Certifying the spin gap of a seven-site cluster with nine bonds in the Hubbard model

The seven sites have one orbital each, and the nine bonds are 1–2–3–4–5–6, 1–4, 1–7, 3–6 and 3–7. The Hamiltonian is H = −t Σ hᵢⱼ + U Σ nᵢ↑nᵢ↓, where hᵢⱼ = Σσ (c†ᵢσ cⱼσ + h.c.) hops along a bond. Here t = 1 and U = 1, so energies are in units of t.

For five electrons in this finite lattice model, E(S) is the lowest energy with total spin S. Which spin lies lowest, and by how much?

Bounds are rounded outwards (lower ones down, upper ones up). Gaps and percentages come from the rounded numbers.

The one-electron levels are ±2.7238, ±1.1776, ±0.4409 and 0, so five free electrons leave an open shell, with one in the orbital at −0.4409. Site by site, the frontier orbital is (0.41, −0.18, −0.49, 0.53, 0.31, −0.39, −0.18) at −0.4409.

S | multiplets | free electrons | E(S) ≤ (numerical eigenvector)
1/2 | 490 | −8.24 | −7.441
3/2 | 224 | −7.07 | −6.556
5/2 | 21 | −3.90 | −3.901

The trial states suggest Δ = E(3/2) − E(1/2) ≈ 0.885, but a positive lower bound on Δ needs a lower bound on E(3/2) above −7.441. We minimize ⟨H⟩ over moments for which ⟨A†B⟩ is a positive semidefinite matrix, and verify the dual solution in interval arithmetic. The sector enters as ⟨A†Z⟩ = 0 for Z = Σnᵢ − 5 and the total Sᶻ − S and S⁺, which annihilate a multiplet's top state. Operators that lead to an impossible sector are set to annihilate the state. Moments are averaged over the symmetry (2↔7). Rung 0 draws A and B from 1, cᵢσ, nᵢ, nᵢ↑nᵢ↓, cᵢ↑cᵢ↓ and the spins Sᵢ, and each later rung adds a family, all together with adjoints, spin-rotated images and i ↔ j.

rung | added | moments | seconds | E(1/2) ≥ | E(3/2) ≥ | Δ ≥ | Δ ≤
0 | – | 223 and 223 | 0.1 | −8.244 | −7.067 | 0.374 | 1.688
1 | nᵢ↓cᵢ↑ on the 7 sites | 317 and 317 | 0.2 | −7.551 | −6.604 | 0.837 | 0.995
2 | Sᶻᵢcⱼ↑ + S⁻ᵢcⱼ↓ on the 9 bonds | 757 and 757 | 0.7 | −7.497 | −6.579 | 0.862 | 0.941
3 | Sᶻᵢcₖ↑ + S⁻ᵢcₖ↓ on the 9 pairs i, k two bonds apart | 1433 and 1433 | 3.3 | −7.467 | −6.569 | 0.872 | 0.911
4 | nᵢcⱼ↑ on the 9 bonds | 2205 and 2205 | 11 | −7.459 | −6.561 | 0.880 | 0.903
5 | c†ᵢσ cⱼσ′ and cᵢσ cⱼσ′ on the 9 bonds | 2531 and 2531 | 14 | −7.455 | −6.559 | 0.882 | 0.899
6 | c†ⱼ↓cᵢ↑cᵢ↓ on the 9 bonds | 3415 and 3415 | 29 | −7.449 | −6.558 | 0.883 | 0.893

Rung 0 is the first to prove Δ > 0, and the last bracket is 1.1% as wide as the expected gap. For the other spins, a certified diagonalization gives E(5/2) ≥ −3.902. So the ground state is a doublet, and these bounds put every other spin at least 0.883 higher. Here the sectors are small enough for verified Cholesky factorizations of H − E. With the numerical eigenvectors they give −7.4417 ≤ E(1/2) ≤ −7.4416 and −6.5570 ≤ E(3/2) ≤ −6.5569, so 0.8846 ≤ Δ ≤ 0.8848. The differences of each rung's two lower bounds, 0.947, 0.918, 0.898, 0.898, 0.896 and 0.891 from rung 1 on, are only estimates. At rung 3, a rotation-invariant mixture with only ⟨S²⟩ ≥ 15/4 has 654 moments and gives E(3/2) ≥ −7.171, a loss of 0.602. Keeping Sᶻ = 3/2 but dropping the condition on S⁺ gives −6.569, with no loss at these digits.

Some uncertified moments at rung 6, beside the symmetry-averaged trial states', are:

moment | S = 1/2, optimum | S = 1/2, trial | S = 3/2, optimum | S = 3/2, trial
⟨Sᶻ₁⟩ | 0.095 | 0.095 | 0.161 | 0.162
⟨Sᶻ₂⟩ | 0.011 | 0.010 | 0.327 | 0.327
⟨Sᶻ₃⟩ | 0.115 | 0.115 | 0.101 | 0.101
⟨Sᶻ₄⟩ | 0.159 | 0.160 | 0.144 | 0.144
⟨Sᶻ₅⟩ | 0.028 | 0.026 | 0.219 | 0.219
⟨Sᶻ₆⟩ | 0.082 | 0.083 | 0.220 | 0.220
⟨h₁₂⟩ | 0.927 | 0.929 | 0.650 | 0.650
⟨h₁₄⟩ | 0.836 | 0.836 | 1.010 | 1.011
⟨h₂₃⟩ | 0.835 | 0.835 | 0.821 | 0.821
⟨h₃₄⟩ | 0.386 | 0.382 | 0.404 | 0.404
⟨h₃₆⟩ | 1.014 | 1.014 | 1.002 | 1.002
⟨h₄₅⟩ | 1.184 | 1.187 | 0.999 | 0.999
⟨h₅₆⟩ | 1.204 | 1.209 | 0.661 | 0.660
electrons per orbital at −1.1776 | 1.970 | 1.976 | 1.001 | 1.001
electrons per orbital at −0.4409 | 0.996 | 0.996 | 0.997 | 0.997
electrons per orbital at 0.0000 | 0.016 | 0.012 | 1.000 | 1.000
electrons per orbital at 0.4409 | 0.013 | 0.011 | 0.007 | 0.007
electrons per orbital at 1.1776 | 0.012 | 0.011 | 0.004 | 0.004

For other values of U the first rungs give these lower bounds on Δ.

U | E(1/2) ≤ | E(3/2) ≤ | difference | rung 1 | rung 2 | rung 3 | rung 4 | rung 5
−8 | −19.928 | −13.514 | 6.414 | 5.819 | 5.990 | 6.107 | 6.243 | 6.278
−2 | −10.378 | −8.359 | 2.019 | 1.885 | 1.931 | 1.961 | 1.998 | 2.006
2 | −6.808 | −6.142 | 0.666 | 0.498 | 0.591 | 0.626 | 0.650 | 0.655
4 | −5.948 | −5.552 | 0.396 | −0.048 | 0.205 | 0.281 | 0.342 | 0.351
8 | −5.131 | −4.952 | 0.179 | −0.605 | −0.154 | −0.049 | 0.052 | 0.066
16 | −4.582 | −4.532 | 0.050 | −0.957 | −0.392 | −0.273 | −0.157 | −0.141